Covering a molecule with small reduced density matrices: 6 electrons in 5 orbitals of dihydroxycarbene with its C–O3 bond stretched to 2.05 Å

Dihydroxycarbene (CH₂O₂, SMILES O[C]O, with its heavy atoms numbered from the left), with its C–O3 bond stretched from 1.29 to 2.05 Å. Bond lengths in Å: O1–C 1.29. We keep 6 electrons in 5 localized RHF/6-31G orbitals, and freeze the other 18. Filled in the mean field: 1 = σ(C–O3), 2 = p(O3), 3 = sp(C). Empty: 4 = π*(O1–C), 5 = σ*(C–O3).

H = Σ h_pq E_pq + ½ Σ (pq|rs)(E_pq E_rs − δ_qr E_ps), where E_pq = a_p†a_q + b_p†b_q, and a and b annihilate up and down electrons. Our bounds are for this finite model, defined by these rounded integrals, with h_pq = h_qp, (pq|rs) = (qp|rs) = (rs|pq) and all others zero. All energies are in millihartree.
h11 = −2972, h22 = −2793, h33 = −2420, h44 = −2048, h55 = −2320, h13 = −133, h15 = 257, h24 = −79, h35 = −179
(11|11) = 639, (11|22) = 584, (11|33) = 336, (11|44) = 333, (11|55) = 466, (22|22) = 743, (22|33) = 245, (22|44) = 249, (22|55) = 386, (33|33) = 665, (33|44) = 547, (33|55) = 505, (44|44) = 573, (44|55) = 479, (55|55) = 536
(12|12) = 42, (13|13) = 20, (14|14) = 8, (15|15) = 140, (23|23) = 1, (24|24) = 13, (25|25) = 12, (34|34) = 93, (35|35) = 75, (45|45) = 24
(11|13) = 22, (11|15) = −125, (11|24) = 33, (11|35) = 55, (22|13) = 9, (22|15) = −173, (22|24) = 67, (22|35) = 43, (33|13) = −8, (33|15) = 116, (33|24) = −32, (33|35) = −10, (44|13) = 8, (44|15) = 103, (44|24) = −33, (44|35) = 5, (55|13) = 12, (55|15) = 38, (55|24) = −6, (55|35) = 22
(12|25) = −19, (12|34) = −8, (12|45) = −7, (13|15) = 6, (13|24) = −1, (13|35) = 36, (14|23) = −2, (14|25) = −4, (14|34) = 8, (14|45) = 12, (15|24) = −35, (15|35) = −8, (23|25) = 1, (23|34) = −10, (23|45) = −2, (24|35) = 3, (25|34) = −1, (25|45) = −1, (34|45) = 8

We want to raise a lower bound on the energy E of the lowest singlet by treating small clusters of orbitals exactly. Which clusters should they be, and how much does it matter that they agree where they overlap? The variational 2-RDM (two-electron reduced density matrix) lower bound, or bootstrap, is a semidefinite program. Its unknowns are the one- and two-body moments (expectation values), and it minimizes ⟨H⟩ under conditions that the true state meets. The moments that it finds, the minimizer, need not be those of any state. They can be taken real, and averaged over spin rotations and the changes of orbitals' signs that leave H unchanged. We start with the sum rules ⟨N⟩ = 6, ⟨E_pq N⟩ = 6⟨E_pq⟩ and ⟨S²⟩ = 0, and with ⟨O†O⟩ ≥ 0 for every O that removes two electrons (the P condition), adds two (Q) or moves one (G). At each step we try several further conditions, and keep the cheapest that gains at least two thirds as much as the best.

For orbital 1, say, α1 = a1†a1, β1 = b1†b1, α1′ = 1 − α1, n1 = E11, m1 = 2 − n1, S1 is its spin, and d1 projects on double occupation. A configuration lists the number of electrons in each orbital. The upper bound comes from a trial state, here the lowest singlet eigenvector, at −9834.669. Its main configurations, with their weights rounded down, are 22200 93.4%, 02202 1.9%, 22020 1.6%, 11211 0.83%, 21210 0.73%, 22002 0.56%. Numbers are computed in floating point unless they are called proved. Proved bounds are rounded outwards. Unproved energies and gains can be off by 1 in their last digit, as we round them so that they add up. Working uses the printed numbers, an expectation value given without working uses the unrounded moments, and a 0 may be a small number rounded.

Step 1. P, Q and G give −9836.063, which leaves a gap of 1.394. We show a few of the moments, rounded, in units of 10⁻⁴. We mostly pick ones that differ a lot from the trial state's, or that a test below depends on.
moment | meaning | trial state | minimizer
n4 | electrons in π*(O1–C) | 532 | 647
m1m3 | holes in σ(C–O3) times holes in sp(C) | 48 | 234
m1n4 | holes in σ(C–O3) times electrons in π*(O1–C) | 123 | 296
m3n4 | holes in sp(C) times electrons in π*(O1–C) | 705 | 929
n4n5 | electrons in π*(O1–C) times electrons in σ*(C–O3) | 138 | 369
E51² | a pair from σ(C–O3) to σ*(C–O3) | −2682 | −2741
E53² | a pair from sp(C) to σ*(C–O3) | −1490 | −1725
Against the trial state, the minimizer changes the terms of H that move no electrons by +2.24. Among the others, it saves most on moving a pair from sp(C) to σ*(C–O3) (−1.76), then a pair from σ(C–O3) to σ*(C–O3) (−0.82), then a pair from sp(C) to π*(O1–C) (−0.71).
With K = n4 + n5 electrons excited, ⟨K(K − 1)⟩/⟨K⟩ would be 1 for double excitations alone. It is 0.98 in the trial state and 1.33 in the minimizer, whose excitations come in larger bunches.

Erdahl's T1 condition is ⟨O†O + OO†⟩ ≥ 0 for any sum O of products of three annihilators. The three-body terms cancel. T2 is like T1, but for products of a creator followed by two annihilators. The negative eigenvalues of the whole T1 matrix, over spin orbitals, add up to −552 in those units, with most weight on products of the orbitals 345 (14%), 115 (11%), 344 (10%) and 155 (10%). Those of T2 add up to −3216, led by 5†34 (9%), 1†34 (8%), 3†15 (7%) and 4†15 (7%).

To find the numbered tests, we scan thousands of simple inequalities at the minimizer, and pick a few that it breaks, favouring short ones with a large estimated gain.

(1) This tests the amplitude for moving a pair from sp(C) to σ*(C–O3) with the T2 operators u = b3†a1a5, v = b3†a1a3 and w = b5†a1a3, writing (u,v) for ⟨u†v + vu†⟩.
(u,u) = ⟨α1β3′α5 + α1′β3α5′⟩ = ⟨α1′ − α1′β3′ − α1′α5 + β3′α5⟩ = 285 − 67 − 282 + 113 = 49
(v,v) = ⟨α1α3β3′ + α1′α3′β3⟩ = ⟨β3′ + α1′α3′ − α1′β3′ − α3′β3′⟩ = 279 + 50 − 67 − 258 = 4
(w,w) = ⟨α1α3β5′ + α1′α3′β5⟩ = ⟨1 − α1′ − α3′ − β5 + α1′α3′ + α1′β5 + α3′β5⟩ = 10000 − 285 − 279 − 350 + 50 + 235 + 113 = 9484
(u,v) = ⟨−a5†a3α1′ + a5†a3β3′⟩ = −11 + (−16) = −27
(u,w) = ⟨−a5†b5†b3a3⟩ = 862
(v,w) = ⟨−b5†b3 + b5†b3α1′ + b5†b3α3′⟩ = −121 + 21 + (−16) = −116
For O = 13u + 7v − w, (O,O) = 169(49) + 49(4) + 9484 + 182(−27) − 26(862) − 14(−116) = −7741, which is impossible. The trial state gives 93.

We can ask that a few orbitals have a positive reduced density matrix, with only the electron numbers and spins that the other orbitals can complete. Its higher moments are new unknowns, shared with any other condition on those orbitals.
A condition's cost is its number of Lagrange multipliers: one for an equation or inequality, and r(r + 1)/2 for each spin block with r rows, which makes 1000 for P, Q and G. Its least eigenvalue is that of its matrix at the current minimizer, in the moments' units, with a row for each distinct product of operators. Its gain is the rise in the bound when we add it and solve again. A density matrix has a row for each allowed state. Higher moments are chosen to make the least eigenvalue as large as possible, even where kept conditions share them.
We rank the small sets of orbitals by an estimate of their gain, and try the leading ones and a few others.
condition | cost | least eigenvalue | gain
density matrix of {1,3,4} | 91 | −6.0 | 0.264
density matrix of {1,3,5} | 91 | −5.3 | 0.476
density matrix of {2,4,5} | 91 | −1.2 | 0.029
density matrix of {3,4,5} | 91 | −8.5 | 0.444
We keep the density matrix of {1,3,5}, and the gap falls to 0.918.

T2′ extends T2 by letting each of its two squares add its own single annihilators, on any of the same orbitals, to O. Braces limit O to some orbitals. Doublet or quartet limits O to that spin.
How much of that density matrix was needed? Each of these follows from it, and is tried in its place.
condition | cost | least eigenvalue | gain | part of its gain
T1 on {1,3,5} | 37 | −28 | 0.132 | 28%
quartet T2 on {1,3,5} | 45 | −39 | 0.413 | 87%
density matrices of {1,3}, {1,5} and {3,5} | 45 | 0.05 | 0.000 | 0%
T2′ on {1,3,5} | 606 | −40 | 0.448 | 94%
T1 on {1,3,5} plus T2′ on {1,3,5} | 643 | – | 0.448 | 94%

Step 2.
moment | meaning | trial state | minimizer
d4 | π*(O1–C) doubly occupied | 177 | 199
m2m3 | holes in p(O3) times holes in sp(C) | 16 | 106
S2·S3 | spin correlation of p(O3) and sp(C) | 0 | −15
S2·S4 | spin correlation of p(O3) and π*(O1–C) | −133 | −149
E53² | a pair from sp(C) to σ*(C–O3) | −1490 | −1684

(2) X = β2′ + α4 − β4 takes integer values, so X(X − 1) ≥ 0.
⟨½X(X − 1)⟩ = ⟨β4 + β2′α4 − β2′β4 − α4β4⟩ = 291 + 15 − 115 − 199 = −8, which is impossible. The trial state gives 0.3.

An independent density matrix keeps its higher moments to itself, which matters only if it has two or more orbitals in common with another.
condition | cost | least eigenvalue | gain if independent | gain
density matrix of {2,4} | 15 | −1.8 | – | 0.057
density matrix of {1,2,4} | 91 | −0.88 | – | 0.065
density matrix of {1,3,4} | 91 | −1.5 | 0.065 | 0.071
density matrix of {2,3,4} | 91 | −1.2 | – | 0.223
density matrix of {2,3,5} | 91 | −0.70 | 0.009 | 0.050
density matrix of {2,4,5} | 91 | −0.96 | – | 0.085
density matrix of {3,4,5} | 91 | −2.8 | 0.190 | 0.192
We keep the density matrix of {2,3,4}, and the gap falls to 0.695.

Step 3. The unit is now 10⁻⁵.
moment | meaning | trial state | minimizer
d4 | π*(O1–C) doubly occupied | 1769 | 1848
m2m3 | holes in p(O3) times holes in sp(C) | 163 | 752
n4n5 | electrons in π*(O1–C) times electrons in σ*(C–O3) | 1375 | 2074
S2·S4 | spin correlation of p(O3) and π*(O1–C) | −1330 | −1523
E53² | a pair from sp(C) to σ*(C–O3) | −14902 | −16302

The negative eigenvalues of T1 add up to −1689, led by 344 (21%), 255 (13%), 244 (11%) and 155 (11%). Those of T2 add up to −9762, led by 5†34 (10%), 4†15 (8%), 1†34 (7%) and 3†24 (5%).

(3) This tests the spins and occupations of p(O3), π*(O1–C) and σ*(C–O3) with the T2 operators u = b4†a2a4 and v = b5†a2a5.
(u,u) = ⟨α2α4β4′ + α2′α4′β4⟩ = ⟨α4 − α2′α4 + α2′β4 − α4β4⟩ = 2865 − 1089 + 74 − 1848 = 2
(v,v) = ⟨α2α5β5′ + α2′α5′β5⟩ = ⟨α5 − α2′α5 + α2′β5 − α5β5⟩ = 3618 − 410 + 469 − 3038 = 639
(u,v) = ⟨−a4†b5†b4a5⟩ = −73
For O = 9u + v, (O,O) = 81(2) + 639 + 18(−73) = −513, which is impossible. The trial state gives 217.

condition | cost | least eigenvalue | gain if independent | gain
density matrix of {1,3,4} | 91 | −3.4 | 0.007 | 0.042
density matrix of {1,4,5} | 91 | −17 | 0.014 | 0.015
density matrix of {2,4,5} | 91 | −0.77 | 0.009 | 0.009
density matrix of {3,4,5} | 91 | −19 | 0.067 | 0.146
The last addition has cut the gain of the density matrix of {2,4,5} from 0.085 to 0.009. We keep the density matrix of {3,4,5}, and the gap falls to 0.549.

Step 4. The unit is now 10⁻⁴.
moment | meaning | trial state | minimizer
m2 | holes in p(O3) | 187 | 211
n4 | electrons in π*(O1–C) | 532 | 559
m2m3 | holes in p(O3) times holes in sp(C) | 16 | 47
E51² | a pair from σ(C–O3) to σ*(C–O3) | −2682 | −2716
E53² | a pair from sp(C) to σ*(C–O3) | −1490 | −1558
Against the trial state, the minimizer changes the terms of H that move no electrons by +1.44. Among the others, it saves most on moving a pair from sp(C) to σ*(C–O3) (−0.51), then a pair from σ(C–O3) to σ*(C–O3) (−0.47), then an electron from p(O3) to π*(O1–C) (−0.32).

condition | cost | least eigenvalue | gain if independent | gain
density matrix of {1,2,4} | 91 | −0.06 | 0.002 | 0.006
density matrix of {1,2,5} | 91 | −0.06 | 0.001 | 0.004
density matrix of {1,3,4} | 91 | −0.06 | 0.000 | 0.098
density matrix of {1,4,5} | 91 | −1.5 | 0.018 | 0.024
density matrix of {2,4,5} | 91 | −0.08 | 0.007 | 0.016
The last addition has raised the gain of the density matrix of {1,3,4} from 0.042 to 0.098. We keep the density matrix of {1,3,4}, and the gap falls to 0.451.

Step 5.
moment | meaning | trial state | minimizer
m2 | holes in p(O3) | 187 | 205
m3 | holes in sp(C) | 505 | 524
n4 | electrons in π*(O1–C) | 532 | 554
S2·S4 | spin correlation of p(O3) and π*(O1–C) | −133 | −142
E53² | a pair from sp(C) to σ*(C–O3) | −1490 | −1542

The negative eigenvalues of T1 add up to −34, led by 244 (21%), 345 (16%), 344 (15%) and 255 (10%). Those of T2 add up to −326, led by 4†15 (9%), 5†34 (6%), 1†25 (6%) and 3†24 (4%).

condition | cost | least eigenvalue | gain if independent | gain
density matrix of {1,2,3} | 91 | 0.27 | 0.000 | 0.000
density matrix of {1,2,4} | 91 | −0.05 | 0.001 | 0.012
density matrix of {1,4,5} | 91 | −0.94 | 0.013 | 0.044
density matrix of {2,4,5} | 91 | −0.03 | 0.001 | 0.007
The last addition has raised the gain of the density matrix of {1,4,5} from 0.024 to 0.044. We keep the density matrix of {1,4,5}, and the gap falls to 0.407.

These five additions cost 455. Leaving out each addition in turn would lose 0.280, 0.133, 0.215, 0.118 and 0.044. For comparison, P, Q and G would leave 0.386 with the density matrices of all triples at a cost of 910, or 0.444 with all of T1 at a cost of 875, or 0.007 with all of T2′ at a cost of 10455.

For the conditions that we kept, the Lagrange multipliers write H as a constant plus terms with nonnegative expectation values (a sum-of-squares certificate, too long to print). Rounding them and the trial state, checking in exact arithmetic and rounding the result outwards proves −9835.076 ≤ E ≤ −9834.669.
Evaluating the certificate in the trial state shows where the remaining gap is, rounded so as to add up: 0.026 in P, 0.046 in Q, 0.202 in G, 0.019 in the density matrix of {1,3,5}, 0.039 in the density matrix of {2,3,4}, 0.019 in the density matrix of {3,4,5}, 0.047 in the density matrix of {1,3,4} and 0.009 in the density matrix of {1,4,5}.